Weighted Anderson clusters for the spin-(1, ½) Heisenberg cross-coupled ladder with four-spin exchange

Each cell n ∈ ℤ has spins aₙ and bₙ of lengths 1 and ½ (ħ = 1), and

H = Σₙ [aₙ·aₙ₊₁ + bₙ·bₙ₊₁ + 2 aₙ·bₙ + 0.5 (aₙ·bₙ₊₁ + bₙ·aₙ₊₁) − (aₙ·bₙ₊₁)(bₙ·aₙ₊₁)].

Bound the ground-state energy per cell, e, by sharing each coupling among its copies in a finite cluster, equally and then optimally.

Gaps come from the printed, rounded bounds.

If the translates of K add up to H, then e is at least K's lowest level. All bounds are verified and rounded outwards. On the consecutive sites a₁, b₁, a₂, b₂ (written a₁…b₂), equal shares give

K = a₁·a₂ + b₁·b₂ + a₁·b₁ + a₂·b₂ + (1/2) (a₁·b₂ + b₁·a₂) − (a₁·b₂)(b₁·a₂).

For total spin 0, with a₁ + b₁ of length ½ or 3/2, the matrix is [[−41/12, −√2/6], [−√2/6, −17/6]]. The sectors of K begin at −3.5 for total spin 0 (2 multiplets), −2.5 for 1 (4), −0.5 for 2 (3) and 2.5 for 3 (1). So e ≥ −3.5.

On a₁…a₃, equal shares give

K = (1/2) (a₁·a₂ + a₂·a₃ + a₁·b₂) + b₁·b₂ + a₁·b₁ + a₂·b₂ + (1/4) (b₁·a₂ + b₂·a₃) − (a₁·b₂)(b₁·a₂).

The sectors of K begin at −2.798 for total spin 0 (4 multiplets), −3.143 for 1 (9), −2.035 for 2 (8), −0.209 for 3 (4) and 2.5 for 4 (1). So e ≥ −3.143.

The lowest multiplet has ⟨a₁·a₂⟩ = −1.01 and ⟨a₂·a₃⟩ = −1.20; ⟨a₁·b₁⟩ = −0.980 and ⟨a₂·b₂⟩ = −0.961; ⟨b₁·a₂⟩ = 0.33 and ⟨b₂·a₃⟩ = 0.39. To first order, moving part of a positive coupling to a copy with a higher mean raises the level, though the joint optimum need not follow this for every copy. Optimizing and rounding gives

K = 0.6 a₁·a₂ + 0.4 a₂·a₃ + b₁·b₂ + 0.4 a₁·b₁ + 1.6 a₂·b₂ + 0.5 a₁·b₂ + 0.45 b₁·a₂ + 0.05 b₂·a₃ − (a₁·b₂)(b₁·a₂).

The sectors of K begin at −2.723 for total spin 0, −3.1352 for 1, −2.366 for 2, −0.774 for 3 and 2.5 for 4. So e ≥ −3.136. This cluster's −3.135 in the table below uses the shares before rounding.

Matrix-product states of bond dimension χ give e ≤ −2.846 (χ = 2), −2.997 (χ = 4), −3.019 (χ = 8), −3.022 (χ = 16) and −3.023 (χ = 32 to 48). For 9 of the 14 clusters tried, picked by their results, the table has the lower bound with equal shares, that level's total spin, and the bound with optimized shares. A gap is the distance to −3.023 as a fraction of |e| ≈ 3.023.

cluster | spins | states | equal shares | total spin | gap | optimized | gap | time
a₁…b₂ | 4 | 36 | −3.5 | 0 | 16% | −3.5 | 16% | 0.01 s
a₁…a₃ | 5 | 108 | −3.143 | 1 | 4.0% | −3.135 | 3.7% | 0.04 s
a₁…b₃ | 6 | 216 | −3.136 | ½ | 3.7% | −3.117 | 3.1% | 0.09 s
a₁…a₄ | 7 | 648 | −3.162 | ½ | 4.6% | −3.105 | 2.7% | 0.2 s
a₁…b₄ | 8 | 1296 | −3.164 | 0 | 4.7% | −3.105 | 2.7% | 1 s
b₁…b₅ | 9 | 2592 | −3.177 | ½ | 5.1% | −3.088 | 2.2% | 2 s
a₁…a₅ | 9 | 3888 | −3.098 | 1 | 2.5% | −3.065 | 1.4% | 2 s
a₁…b₅ | 10 | 7776 | −3.091 | ½ | 2.2% | −3.061 | 1.3% | 4 s
b₁…b₆ | 11 | 15552 | −3.121 | 0 | 3.2% | −3.058 | 1.2% | 16 s

So −3.058 ≤ e ≤ −3.023. The lower bound comes from the row b₁…b₆, whose shares are listed below. On b₁…b₅ optimizing gains 0.089. With the rest kept equal, reweighting aₙ·aₙ₊₁ and bₙ·bₙ₊₁ alone recovers 48% of the unrounded gain; aₙ·bₙ alone, 8%; aₙ·bₙ₊₁ and bₙ·aₙ₊₁ alone, 48%; (aₙ·bₙ₊₁)(bₙ·aₙ₊₁) alone, under 0.1% (separate gains need not add up).

On b₁…b₆, the rounded shares below, listed from left to right, prove e ≥ −3.058. At the optimum, some state of the lowest level gives all copies of a term one mean. The means are uncertified.

term | copies' means at equal shares | new shares | common mean at the optimum | trial state
aₙ·aₙ₊₁ | −1.06, −0.99, −0.86, −1.21 | 0.21, 0.35, 0.3, 0.14 | −0.993 | −0.954
bₙ·bₙ₊₁ | 0.18, −0.12, −0.13, −0.12, −0.14 | −0.07, 0.22, 0.34, 0.3, 0.21 | −0.127 | −0.120
aₙ·bₙ | −0.99, −0.96, −0.97, −0.96, −0.99 | 0.14, 0.53, 0.69, 0.59, 0.05 | −0.976 | −0.976
aₙ·bₙ₊₁ | 0.34, 0.32, 0.31, 0.36 | 0.15, 0.2, 0.06, 0.09 | 0.321 | 0.309
bₙ·aₙ₊₁ | −0.64, 0.31, 0.33, 0.30, 0.37 | −0.11, 0.11, 0.2, 0.22, 0.08 | 0.320 | 0.309
(aₙ·bₙ₊₁)(bₙ·aₙ₊₁) | 0.31, 0.30, 0.30, 0.30 | −0.19, −0.3, −0.31, −0.2 | 0.305 | 0.306

Periodic rings have the uncertified energies per cell −3.1036 for 4 cells (below [−3.058, −3.023]), −2.9182 for 5 (above) and −3.0569 for 6 (inside).

With coupling J on (aₙ·bₙ₊₁)(bₙ·aₙ₊₁), the cluster a₁…a₃ has these rounded best shares. The upper bounds use χ ≤ 16.

J | equal-share bound | shares of aₙ·aₙ₊₁ | aₙ·bₙ | bₙ·aₙ₊₁ | e ≥ | e ≤
−0.25 | −2.946 | 0.65, 0.35 | 0.2, 1.8 | 0.85, −0.35 | −2.917 | −2.805
−0.5 | −3.007 | 0.66, 0.34 | 0.11, 1.89 | 0.84, −0.34 | −2.987 | −2.875
−1.5 | −3.321 | 0.5, 0.5 | 1.25, 0.75 | 0, 0.5 | −3.292 | −3.181
−2 | −3.620 | 0.5, 0.5 | 1, 1 | −0.25, 0.75 | −3.475 | −3.350